Chiral Rabi model with a Stark term: which of two sectors lies lower

A doublet (σz = ±1, σ₊ = σ₋† = |↑⟩⟨↓|) couples to untruncated oscillators a and b. In units of a's quantum,
H = a†a + b†b + 1.5σz + 0.5σz a†a + (aσ₊ + a†σ₋) + (b†σ₊ + bσ₋).
E₁ is the lowest energy among the states that H connects to |0,0,↓⟩ (no quanta in a, none in b), and E₂ the same for |0,1,↓⟩. Enclose E₂ − E₁.

Bounds, which may include a small safety margin, are rounded outwards (lower ones down, upper ones up), and pivots are rounded down. Gaps come from the printed numbers.

First sector. aσ₊ annihilates |0,0,↓⟩, and b†σ₊ and a†σ₋ alternately generate |0,0,↓⟩, |0,1,↑⟩, |1,1,↓⟩, |1,2,↑⟩, |2,2,↓⟩, …. In this chain d(n) = ⟨n|H|n⟩ and β(n) = ⟨n−1|H|n⟩², counting sites from 0.
|j,j,↓⟩: d(2j) = j + j − 1.5 − 0.5j = 1.5j − 1.5, β(2j) = j.
|j,j+1,↑⟩: d(2j+1) = j + (j+1) + 1.5 + 0.5j = 2.5j + 2.5, β(2j+1) = j+1.
Thus d = −1.5, 2.5, 0, 5, 1.5, 7.5, 3, 10, … and β = 0, 1, 1, 2, 2, 3, 3, 4, ….

Second sector. aσ₊ annihilates |0,1,↓⟩, and b†σ₊ and a†σ₋ alternately generate |0,1,↓⟩, |0,2,↑⟩, |1,2,↓⟩, |1,3,↑⟩, |2,3,↓⟩, ….
|j,j+1,↓⟩: d(2j) = j + (j+1) − 1.5 − 0.5j = 1.5j − 0.5, β(2j) = j.
|j,j+2,↑⟩: d(2j+1) = j + (j+2) + 1.5 + 0.5j = 2.5j + 3.5, β(2j+1) = j+2.
Thus d = −0.5, 3.5, 1, 6, 2.5, 8.5, 4, 11, … and β = 0, 2, 1, 3, 2, 4, 3, 5, ….

In the first sector, ψ = (50, −14, 9, −2) has Σψ² = 2781 and Σdψ² = −3750 + 490 + 20 = −3240, and the links subtract 2(700√1 + 126√1 + 18√2) ≥ 1702.9, so ⟨H⟩ ≤ (−3240 − 1702.9)/2781 ≤ −1.777. For any weight q > 0, a link can lower the energy by at most qψ(n)² + (β/q)ψ(n−1)², by a completed square. So H ≥ diag R, with R(n) = d(n) − q(n) − β(n+1)/q(n+1) and q(0) = 0. In the second sector, q(2j) = 1.25j and q(2j+1) = 1.25(j+2) give
R(2j) = 1.5j − 0.5 − 1.25j − 0.8 = 0.25j − 1.3,
R(2j+1) = 2.5j + 3.5 − 1.25(j+2) − 0.8 = 1.25j + 0.2.
Beyond site 3, R(n) ≥ R(4) = −0.8 ≥ x = −1.019, so there the pivots of H − x, eliminated inwards by p(n) = d(n) − x − β(n+1)/p(n+1), are at least q(n). From q(4) = 2.5, rounding down:
p(3): 7.019 − 2/2.5 → 6.219
p(2): 2.019 − 3/6.219 → 1.536
p(1): 4.519 − 1/1.536 → 3.867
p(0): 0.519 − 2/3.867 → 0.001
All are positive, so E₂ ≥ −1.019 > −1.777 ≥ E₁.

Conversely, for E₂, ψ = (50, −18, 11, −3) has Σψ² = 2954 and Σdψ² = −1250 + 1134 + 121 + 54 = 59, and the links subtract 2(900√2 + 198√1 + 33√3) ≥ 3055.8, so ⟨H⟩ ≤ (59 − 3055.8)/2954 ≤ −1.014. For E₁, q(2j) = 1.25j and q(2j+1) = 2(j+1) give
R(2j) = 1.5j − 1.5 − 1.25j − 0.5 = 0.25j − 2,
R(2j+1) = 2.5j + 2.5 − 2(j+1) − 0.8 = 0.5j − 0.3.
Beyond site 3, R(n) ≥ R(4) = −1.5 ≥ x = −1.78, and from q(4) = 2.5:
p(3): 6.78 − 2/2.5 → 5.98
p(2): 1.78 − 2/5.98 → 1.445
p(1): 4.28 − 1/1.445 → 3.587
p(0): 0.28 − 1/3.587 → 0.001
Hence 0.758 ≤ E₂ − E₁ ≤ −1.014 + 1.78 = 0.766.

With more digits, and the two gaps' sum relative to the splitting of about 0.762:
last site kept | E₁ | E₂ | both gaps/splitting | decided | time
1 | [−1.787, −1.736] | [−1.05, −0.94] | 0.21 | yes | 6 ms
2 | [−1.786, −1.769] | [−1.037, −0.999] | 0.072 | yes | 5 ms
3 | [−1.7789, −1.7775] | [−1.0174, −1.0148] | 0.0052 | yes | 20 ms
4 | [−1.77868, −1.77848] | [−1.01713, −1.01654] | 0.0010 | yes | 8 ms
5 | [−1.778616, −1.778602] | [−1.016833, −1.016804] | 5.6e-5 | yes | 7 ms
So 0.761769 ≤ E₂ − E₁ ≤ 0.761812 from the last row, against 1 without the coupling. The last row's upper states have ⟨a†a⟩ ≈ 0.0356, ⟨b†b⟩ ≈ 0.107 and ⟨σz⟩ ≈ −0.857, against ⟨a†a⟩ ≈ 0.0517, ⟨b†b⟩ ≈ 1.17 and ⟨σz⟩ ≈ −0.769 (uncertified).

With the couplings scaled by λ:
λ | E₂ − E₁
0.25 | [0.984, 0.985]
0.5 | [0.937, 0.938]
0.75 | [0.862, 0.863]
1 | [0.761, 0.762]
1.25 | [0.646, 0.647]
1.5 | [0.530, 0.531]
2 | [0.346, 0.347]